Weighted Anderson clusters for the spin-(½, 2) Heisenberg dimerized J₁–J₂ chain

Each cell n ∈ ℤ has spins aₙ and bₙ of lengths ½ and 2 (ħ = 1), and

H = Σₙ [−aₙ·bₙ + 2 bₙ·aₙ₊₁ + aₙ·aₙ₊₁ + bₙ·bₙ₊₁].

Bound the ground-state energy per cell, e, by sharing each coupling among its copies in a finite cluster, equally and then optimally.

Gaps and percentage ranges come from the printed, rounded bounds, and the ranges are rounded outwards (lower ends down, upper ends up).

If the translates of K add up to H, then e is at least K's lowest level. All bounds are verified and rounded outwards. On the consecutive sites a₁, b₁, a₂, b₂ (written a₁…b₂), equal shares give

K = −(1/2) (a₁·b₁ + a₂·b₂) + 2 b₁·a₂ + a₁·a₂ + b₁·b₂.

For total spin 0, with a₁ + b₁ of length 3/2 or 5/2, the matrix is [[−9/4, 0], [0, −39/4]]. The lowest sectors of K begin at −9.75 for total spin 0 (2 multiplets), −9.127 for 1 (4), −7.487 for 2 (4) and −4.713 for 3 (4). So e ≥ −9.75.

On b₁…b₃, equal shares give

K = −(1/2) (a₂·b₂ + a₃·b₃) + b₁·a₂ + b₂·a₃ + a₂·a₃ + (1/2) (b₁·b₂ + b₂·b₃).

The lowest sectors of K begin at −6.336 for total spin 0 (4 multiplets), −7.570 for 1 (12), −8.784 for 2 (17) and −7.155 for 3 (16). So e ≥ −8.784.

The lowest multiplet has ⟨a₂·b₂⟩ = 0.956 and ⟨a₃·b₃⟩ = 0.972; ⟨b₁·a₂⟩ = −1.39 and ⟨b₂·a₃⟩ = −1.32; ⟨b₁·b₂⟩ = −4.785 and ⟨b₂·b₃⟩ = −4.824. To first order, moving part of a positive coupling to a copy with a higher mean, or of a negative coupling to a copy with a lower mean, raises the level, though the joint optimum need not follow this for every copy. Optimizing and rounding gives

K = 0.6 a₂·b₂ − 1.6 a₃·b₃ + 0.3 b₁·a₂ + 1.7 b₂·a₃ + a₂·a₃ + 0.6 b₁·b₂ + 0.4 b₂·b₃.

The lowest sectors of K begin at −7.533 for total spin 1, −8.7553 for 2, −8.732 for 3 and −6.348 for 4. So e ≥ −8.756. This cluster's −8.755 in the table below uses the shares before rounding.

Matrix-product states of bond dimension χ give e ≤ −8.114 (χ = 2), −8.338 (χ = 4), −8.412 (χ = 8), −8.427 (χ = 16), −8.433 (χ = 32) and −8.434 (χ = 48). For 8 of the 11 clusters tried, picked by their results, the table has the lower bound with equal shares, that level's total spin, and the bound with optimized shares. A gap is the distance to −8.434 as a fraction of |e| ≈ 8.434.

cluster | spins | states | equal shares | total spin | gap | optimized | gap | time
a₁…b₂ | 4 | 100 | −9.75 | 0 | 16% | −9.75 | 16% | 0.01 s
b₁…b₃ | 5 | 500 | −8.784 | 2 | 4.1% | −8.755 | 3.8% | 0.04 s
a₁…b₃ | 6 | 1000 | −8.728 | 5/2 | 3.5% | −8.715 | 3.3% | 0.1 s
a₁…a₄ | 7 | 2000 | −8.743 | 2 | 3.7% | −8.698 | 3.1% | 0.2 s
b₁…b₄ | 7 | 5000 | −8.795 | ½ | 4.3% | −8.698 | 3.1% | 0.3 s
a₁…b₄ | 8 | 10000 | −8.781 | 0 | 4.1% | −8.698 | 3.1% | 1 s
b₁…a₅ | 8 | 10000 | −8.830 | 0 | 4.7% | −8.696 | 3.1% | 2 s
a₁…a₅ | 9 | 20000 | −8.752 | ½ | 3.8% | −8.658 | 2.7% | 3 s

So −8.658 ≤ e ≤ −8.434. The lower bound comes from the row a₁…a₅, whose shares are listed below. On a₁…a₄ optimizing gains 0.045. With the rest kept equal, reweighting aₙ·bₙ alone recovers 33% of the unrounded gain; bₙ·aₙ₊₁ alone, 81%; aₙ·aₙ₊₁ and bₙ·bₙ₊₁ alone, 0.8% (separate gains need not add up).

On a₁…a₅, the rounded shares below, listed from left to right, prove e ≥ −8.658. At the optimum, some state of the lowest level gives all copies of a term one mean. The means are uncertified.

term | copies' means at equal shares | new shares | common mean at the optimum | trial state
aₙ·bₙ | 0.94, 0.96, 0.95, 0.99 | −0.34, −0.35, −0.34, 0.03 | 0.959 | 0.945
bₙ·aₙ₊₁ | −1.38, −1.31, −1.33, −1.44 | 0.28, 0.95, 0.69, 0.08 | −1.361 | −1.349
aₙ·aₙ₊₁ | −0.30, −0.27, −0.29, −0.28 | 0.01, 0.34, 0.41, 0.24 | −0.276 | −0.265
bₙ·bₙ₊₁ | −4.98, −4.37, −4.99 | 0.29, 0.47, 0.24 | −4.701 | −4.526

The classical energy is −7.25, so fluctuations deepen it by 16.3 to 19.5%. Linear spin-wave theory gives −8.3637, above [−8.658, −8.434].

With coupling J on aₙ·aₙ₊₁ and bₙ·bₙ₊₁, the cluster b₁…b₃ has these rounded best shares. The upper bounds use χ ≤ 16.

J | equal-share bound | shares of aₙ·bₙ | bₙ·aₙ₊₁ | bₙ·bₙ₊₁ | e ≥ | e ≤
0.25 | −5.027 | −0.19, −0.81 | 0.45, 1.55 | 0.17, 0.08 | −5.022 | −4.905
0.5 | −6.261 | 0.3, −1.3 | 0.2, 1.8 | 0.35, 0.15 | −6.250 | −6.062
1.5 | −11.365 | 0.8, −1.8 | 0.35, 1.65 | 0.8, 0.7 | −11.322 | −10.840
2 | −13.990 | 1, −2 | 0.4, 1.6 | 1.1, 0.9 | −13.940 | −13.286